A ±J spin glass on the triangular lattice, repeating every 20 sites

The infinite triangular lattice consists of the integer points (x, y), with metric R² = x² + xy + y². Spins σ = ±1 have H = −Σ J σσ′, with bonds on the pairs at R² = 1. The couplings have periods (5,0) and (0,4). Counting x from 0 along each row, the rows y = 0 to 3 of a cell are abcde, fghij, klmno, pqrst. Two letters name a bond, which may cross into the next cell. Unless listed, J = 1.

Sample 1: J = −1 on ae, aj, bq, ch, cs, de, dh, di, dt, ei, ep, et, gh, gk, gl, hi, im, in, jn, jo, ko, lp, lq, mn, no, ns, ot, qr.
Sample 2: J = −1 on af, bf, bq, de, ei, ij, mq, nr, os, pq.
Sample 3: J = −1 on ae, af, aq, bc, bf, bq, ch, ds, dt, fj, fk, gh, gk, gl, jn, ko, lq, mn, mq, no, nr, ns, ot, rs.
Sample 4: J = −1 on ds, ej, gh, gl, hm, ko, mn.

Bound each sample's ground-state energy per cell, E₀, over all configurations of the infinite lattice.

Per cell, E = −S + 2W, where S is the sum of the strengths |J|, and W is that sum over the broken (positive) terms. A loop with a negative product of J is frustrated: it must break a bond. If such loops are weighted so that those through each term add to at most its strength, their total weight is at most W. Those tried here repeat no letter, and loops must close in the infinite lattice.

Sample 1 has S = 60. Its shortest candidates have 3 terms (abq, afj, cds, crs, dei, det, dhi, dst, eij, fgk, fjo, fko, imn, jno, klp, lmq, mnr, mqr, nrs, ost), and the best weights give W ≥ 13. Breaking ab, af, cd, de, dh, ej, fk, jo, kl, mn, mq, rs, st in every cell would pay for these, but gives aeij no break. Allowing up to 4, 5 terms (48, 108 candidates) gives 27/2, 14.
The certificate puts weight 1 on afj, abq, cds, dhi, det, eij, fko, imn, jno, mqr, nrs, ost, klpt, gkpql. So E₀ ≥ −60 + 2·14 = −32.
Setting σ = +1 only on a, h, k, l, m, n, p, q, t breaks ab, af, cs, de, di, ei, fk, jo, lp, lq, mn, mr, nr, st, so W = 14 and E₀ = −32. The shortest loops proved 93% of W. A ground state can break terms with spare strength only at zero density, and here these are ae, ap, bc, bf, bg, br, cg, ch, cr, ep, fg, gh, hl, hm, lm.

Sample 2 has S = 60. Its shortest candidates have 3 terms (abq, afj, apq, bfg, bqr, det, ijn, lmq, lpq, mnr, mqr, nos, nrs, ost), and the best weights give W ≥ 9. Breaking af, aq, bf, de, ij, lq, nr, os, qr in every cell would pay for these, but gives diet no break. Allowing up to 4 terms (36 candidates) gives 10.
The certificate puts weight 1 on afj, apq, bqr, bfg, lmq; 1/2 on mnr, nrs, nos, ost, diet, dets, dept, einj, ijon, ijnm. So E₀ ≥ −60 + 2·10 = −40.
Setting σ = +1 on the whole cell breaks af, bf, bq, de, ei, ij, mq, nr, os, pq, so W = 10 and E₀ = −40. The shortest loops proved 90% of W.

Sample 3 has S = 60. Its shortest candidates have 3 terms (aej, aep, apq, bcg, bcr, bfg, bqr, cdh, cds, crs, det, fjo, ijn, imn, lpq, mqr, nrs, ost), and the best weights give W ≥ 11. Breaking ae, bc, bf, cd, de, fj, in, os, pq, qr, rs in every cell would pay for these, but gives afoj no break. Allowing up to 4, 5 terms (48, 108 candidates) gives 23/2, 12.
The certificate puts weight 1 on aep, bfg, bcr, cds, det, imn, lpq, mqr, nrs, ost, fjno, afkoj. So E₀ ≥ −60 + 2·12 = −36.
Setting σ = −1 only on c, f, g, n, o, q, s breaks ae, bg, cd, cr, dt, in, jo, no, ns, pq, qr, st, so W = 12 and E₀ = −36. The shortest loops proved 92% of W. Strength is spare on ab, aq, bq, cg, ch, dh, di, ei, ej, gh, gk, gl, hi, hl, hm, ij, kl, kp, kt, lm, pt.

Sample 4 has S = 60. Its shortest candidates have 3 terms (aej, cds, cgh, dst, eij, fko, gkl, him, hlm, imn, kot, mnr), and the best weights give W ≥ 7.
The certificate puts weight 1 on cgh, dst, eij, gkl, hlm, imn, kot. So E₀ ≥ −60 + 2·7 = −46.
Setting σ = +1 on the whole cell breaks ds, ej, gh, gl, hm, ko, mn, so W = 7 and E₀ = −46.

All this took 0.4 s, with the cell's loops already listed.